Ground-state bootstrap of a Fermi–Pasta–Ulam–Tsingou chain with fixed ends

On the whole of ℝ⁴, with ħ = 1, H = ½(p_x² + p_y² + p_z² + p_w²) + V and
  V = 0.5[x² + (y − x)² + (z − y)² + (w − z)² + w²] + 0.1[x⁴ + (y − x)⁴ + (z − y)⁴ + (w − z)⁴ + w⁴] − x².
Bound the ground energy E₀ on both sides.

Bounds, including derived ones, are rounded outwards (lower ones down, upper ones up). Widths and growth factors come from the printed numbers, and keep two significant digits.

Expanded, V = 0.2x⁴ − 0.4x³y + 0.6x²y² − 0.4xy³ + 0.2y⁴ − 0.4y³z + 0.6y²z² − 0.4yz³ + 0.2z⁴ − 0.4z³w + 0.6z²w² − 0.4zw³ + 0.2w⁴ − xy + y² − yz + z² − zw + w². The ground state is invariant under (x, y, z, w) → (−x, −y, −z, −w). The partial derivatives of V are
  V_x = 0.8x³ − 1.2x²y + 1.2xy² − 0.4y³ − y
  V_y = −0.4x³ + 1.2x²y − 1.2xy² + 0.8y³ − 1.2y²z + 1.2yz² − 0.4z³ − x + 2y − z
  V_z = −0.4y³ + 1.2y²z − 1.2yz² + 0.8z³ − 1.2z²w + 1.2zw² − 0.4w³ − y + 2z − w
  V_w = −0.4z³ + 1.2z²w − 1.2zw² + 0.8w³ − z + 2w
Stationarity, ⟨[H, O]⟩ = 0, gives
  O = xp_x: ⟨p_x²⟩ = 0.8⟨x⁴⟩ − 1.2⟨x³y⟩ + 1.2⟨x²y²⟩ − 0.4⟨xy³⟩ − ⟨xy⟩
  O = yp_y: ⟨p_y²⟩ = −0.4⟨x³y⟩ + 1.2⟨x²y²⟩ − 1.2⟨xy³⟩ + 0.8⟨y⁴⟩ − 1.2⟨y³z⟩ + 1.2⟨y²z²⟩ − 0.4⟨yz³⟩ − ⟨xy⟩ + 2⟨y²⟩ − ⟨yz⟩
  O = zp_z: ⟨p_z²⟩ = −0.4⟨y³z⟩ + 1.2⟨y²z²⟩ − 1.2⟨yz³⟩ + 0.8⟨z⁴⟩ − 1.2⟨z³w⟩ + 1.2⟨z²w²⟩ − 0.4⟨zw³⟩ − ⟨yz⟩ + 2⟨z²⟩ − ⟨zw⟩
  O = wp_w: ⟨p_w²⟩ = −0.4⟨z³w⟩ + 1.2⟨z²w²⟩ − 1.2⟨zw³⟩ + 0.8⟨w⁴⟩ − ⟨zw⟩ + 2⟨w²⟩
  O = xp_y − yp_x: −0.4⟨x⁴⟩ + 0.4⟨x³y⟩ − 0.4⟨xy³⟩ − 1.2⟨xy²z⟩ + 1.2⟨xyz²⟩ − 0.4⟨xz³⟩ + 0.4⟨y⁴⟩ − ⟨x²⟩ + 2⟨xy⟩ − ⟨xz⟩ + ⟨y²⟩ = 0
  O = xp_z − zp_x: −0.8⟨x³z⟩ + 1.2⟨x²yz⟩ − 0.4⟨xy³⟩ − 1.2⟨xyz²⟩ + 0.8⟨xz³⟩ − 1.2⟨xz²w⟩ + 1.2⟨xzw²⟩ − 0.4⟨xw³⟩ + 0.4⟨y³z⟩ − ⟨xy⟩ + 2⟨xz⟩ − ⟨xw⟩ + ⟨yz⟩ = 0
So E₀ = ⟨ε⟩, with ε = 0.6x⁴ − 1.2x³y + 1.8x²y² − 1.2xy³ + 0.6y⁴ − 1.2y³z + 1.8y²z² − 1.2yz³ + 0.6z⁴ − 1.2z³w + 1.8z²w² − 1.2zw³ + 0.6w⁴ − 2xy + 2y² − 2yz + 2z² − 2zw + 2w².

Every state has ⟨O†O⟩ ≥ 0, and the ground state also has ⟨O†[H, O]⟩ ≥ 0, as O cannot lower its energy. For O = ∂_x + W, with a polynomial W, these are ⟨P⟩ ≥ 0 and ⟨N⟩ ≥ 0, where
  P = xV_x + W² − W_x, N = ½V_xx − 2WV_x + 0.5|∇W|², and likewise in the other variables.

From below:
  O = ∂_x + 0.76x − 0.65y − 0.15z − 0.06w: P₁ = 0.8x⁴ − 1.2x³y + 1.2x²y² − 0.4xy³ + 0.5776x² − 1.988xy − 0.228xz − 0.0912xw + 0.4225y² + 0.195yz + 0.078yw + 0.0225z² + 0.018zw + 0.0036w² − 0.76
  O = ∂_y − 0.65x + 1.4y − 0.52z − 0.09w: P₂ = −0.4x³y + 1.2x²y² − 1.2xy³ + 0.8y⁴ − 1.2y³z + 1.2y²z² − 0.4yz³ + 0.4225x² − 2.82xy + 0.676xz + 0.117xw + 3.96y² − 2.456yz − 0.252yw + 0.2704z² + 0.0936zw + 0.0081w² − 1.4
  O = ∂_z − 0.15x − 0.52y + 1.4z − 0.46w: P₃ = −0.4y³z + 1.2y²z² − 1.2yz³ + 0.8z⁴ − 1.2z³w + 1.2z²w² − 0.4zw³ + 0.0225x² + 0.156xy − 0.42xz + 0.138xw + 0.2704y² − 2.456yz + 0.4784yw + 3.96z² − 2.288zw + 0.2116w² − 1.4
  O = ∂_w − 0.06x − 0.09y − 0.46z + 1.5w: P₄ = −0.4z³w + 1.2z²w² − 1.2zw³ + 0.8w⁴ + 0.0036x² + 0.0108xy + 0.0552xz − 0.18xw + 0.0081y² + 0.0828yz − 0.27yw + 0.2116z² − 2.38zw + 4.25w² − 1.5
  ε − 0.5P₁ − 0.5P₂ − 0.5P₃ − 0.5P₄ = 0.2x⁴ − 0.4x³y + 0.6x²y² − 0.4xy³ + 0.2y⁴ − 0.4y³z + 0.6y²z² − 0.4yz³ + 0.2z⁴ − 0.4z³w + 0.6z²w² − 0.4zw³ + 0.2w⁴ − 0.5131x² + 0.3206xy − 0.0416xz + 0.0081xw − 0.3305y² + 0.3171yz − 0.0172yw − 0.23225z² + 0.2782zw − 0.23665w² + 2.53
This is 1.97 plus a sum of squares, whose exact Gram matrix has size 11.
Hence E₀ ≥ 1.97.

From above:
  O = ∂_x + 1.73x − 0.261y − 0.137z − 0.071w: N₅ = −2.768x⁴ + 4.5696x³y + 0.2192x³z + 0.1136x³w − 4.7784x²y² − 0.3288x²yz − 0.1704x²yw + 2.0104xy³ + 0.3288xy²z + 0.1704xy²w − 0.2088y⁴ − 0.1096y³z − 0.0568y³w + 1.2x² + 2.26xy + 0.078y² − 0.274yz − 0.142yw + 1.5424155
  O = ∂_y − 0.261x + 1.93y − 0.049z − 0.048w: N₆ = −0.2088x⁴ + 2.1704x³y − 0.0392x³z − 0.0384x³w − 5.2584x²y² + 0.1176x²yz + 0.1152x²yw + 5.0496xy³ − 0.744xy²z − 0.1152xy²w + 0.6264xyz² − 0.2088xz³ − 3.088y⁴ + 4.7104y³z + 0.0768y³w − 4.7496y²z² − 0.1152y²zw + 1.6616yz³ + 0.1152yz²w − 0.0392z⁴ − 0.0384z³w + 0.078x² + 3.704xy − 0.62xz − 0.096xw − 6.52y² + 2.856yz + 0.192yw + 0.502z² − 0.096zw + 2.898863
  O = ∂_z − 0.137x − 0.049y + 1.91z − 0.021w: N₇ = −0.1096xy³ + 0.3288xy²z − 0.3288xyz² + 0.2192xz³ − 0.3288xz²w + 0.3288xzw² − 0.1096xw³ − 0.0392y⁴ + 1.6456y³z − 0.0168y³w − 4.7016y²z² + 0.0504y²zw + 4.6624yz³ − 0.168yz²w + 0.1176yzw² − 0.0392yw³ − 3.056z⁴ + 4.6176z³w − 4.6344z²w² + 1.5784zw³ − 0.0168w⁴ − 0.274xy + 0.548xz − 0.274xw + 0.502y² + 2.816yz − 0.14yw − 6.44z² + 2.704zw + 0.558w² + 2.8348555
  O = ∂_w − 0.071x − 0.048y − 0.021z + 1.89w: N₈ = −0.0568xz³ + 0.1704xz²w − 0.1704xzw² + 0.1136xw³ − 0.0384yz³ + 0.1152yz²w − 0.1152yzw² + 0.0768yw³ − 0.0168z⁴ + 1.5624z³w − 4.5864z²w² + 4.5696zw³ − 3.024w⁴ − 0.142xz + 0.284xw − 0.096yz + 0.192yw + 0.558z² + 2.664zw − 6.36w² + 2.789943
  −ε − 0.3N₅ − 0.3N₆ − 0.3N₇ − 0.3N₈ = 0.29304x⁴ − 0.822x³y − 0.054x³z − 0.02256x³w + 1.21104x²y² + 0.06336x²yz + 0.01656x²yw − 0.88512xy³ + 0.02592xy²z − 0.01656xy²w − 0.08928xyz² + 0.01392xz³ + 0.04752xz²w − 0.04752xzw² − 0.0012xw³ + 0.4008y⁴ − 0.67392y³z − 0.00096y³w + 1.03536y²z² + 0.01944y²zw − 0.68568yz³ − 0.01872yz²w − 0.00072yzw² − 0.01128yw³ + 0.3336z⁴ − 0.64248z³w + 0.96624z²w² − 0.6444zw³ + 0.31224w⁴ − 0.3834x² + 0.293xy + 0.0642xz + 0.0258xw − 0.218y² + 0.4094yz − 0.0306yw − 0.386z² + 0.4184zw − 0.2594w² − 3.0198231
This is −3.36 plus a sum of squares, whose exact Gram matrix has size 11.
Hence E₀ ≤ 3.36.

Give weight 1 to x, y, z and w and weight 2 to each momentum. Both conditions, for all O up to a total weight, and stationarity, for products of two such O, form a semidefinite program in the moments. Its least and greatest ⟨H⟩ bound E₀, and its duals are checked exactly. The width between the bounds is relative to the zero-point energy, E₀ − min V ≈ 2.83.

constraints | free moments | lower | upper | width | seconds
⟨V⟩ with position moments only | 45 | −0.3462 | none | — | 0.04
weight 2, without ⟨O†[H, O]⟩ ≥ 0 | 39 | 2.03 | none | — | 0.06
weight 2 (19 operators) | 39 | 2.03 | 2.86 | 0.29 | 0.1
weight 3 (55 operators) | 143 | 2.4749 | 2.545 | 0.025 | 3

Trial states give E₀ ≤ 2.87 (Hartree product) and E₀ ≤ 2.4820 (20 oscillator states a variable). The bootstrap's upper bound passes the first at weight 2.

With constraints left out at weight 3, each bound's distance from the opposite end of the best interval, [2.4749, 2.4820], grows by the factor in brackets:

restriction | lower | upper
momenta appear in no product | 2.470 (×1.7) | 2.77 (×4.2)
⟨O†O⟩ only without momenta | 1.22 (×180) | 2.77 (×4.2)
⟨O†[H, O]⟩ ≥ 0 only to weight 2, stationarity kept | 2.03 (×64) | 2.86 (×5.5)
no O of weight 3 acts on y | 2.391 (×13) | 2.67 (×2.8)
no O of weight 3 acts on z | 2.402 (×11) | 2.66 (×2.6)

The same constraints bound other means. The further columns are uncertified.

mean of | certified at weight 3 | a loose optimum at weight 2, without ⟨O†[H, O]⟩ ≥ 0 | Hartree product state
x² | [0.76, 1.11] | 1.832 | 0.78
y² | [0.57, 0.80] | 1.18 | 0.49
z² | [0.46, 0.58] | 0.77 | 0.38
w² | [0.360, 0.391] | 0.46 | 0.32
xy | [0.40, 0.68] | 1.16 | 0.29
zw | [0.163, 0.220] | 0.31 | 0.059
yw | [0.124, 0.206] | 0.32 | 0.086
x⁴ | [1.73, 2.58] | 3.358 | 1.41
p_x² | [0.51, 0.63] | 0.38 | 0.64

The loose optimum has ⟨x⁴⟩/⟨x²⟩² = 1.00, while the true ratio is in [1.4, 4.5]. The covariance of x and y is in [0.40, 0.68], so they are correlated. O = x + 0.63y + 0.45z + 0.24w − 0.08x³ has zero mean, ⟨O[H, O]⟩ ≤ 0.696 and ⟨O²⟩ ≥ 1.7145, so E₁ − E₀ ≤ 0.406 (diagonalization gives 0.313).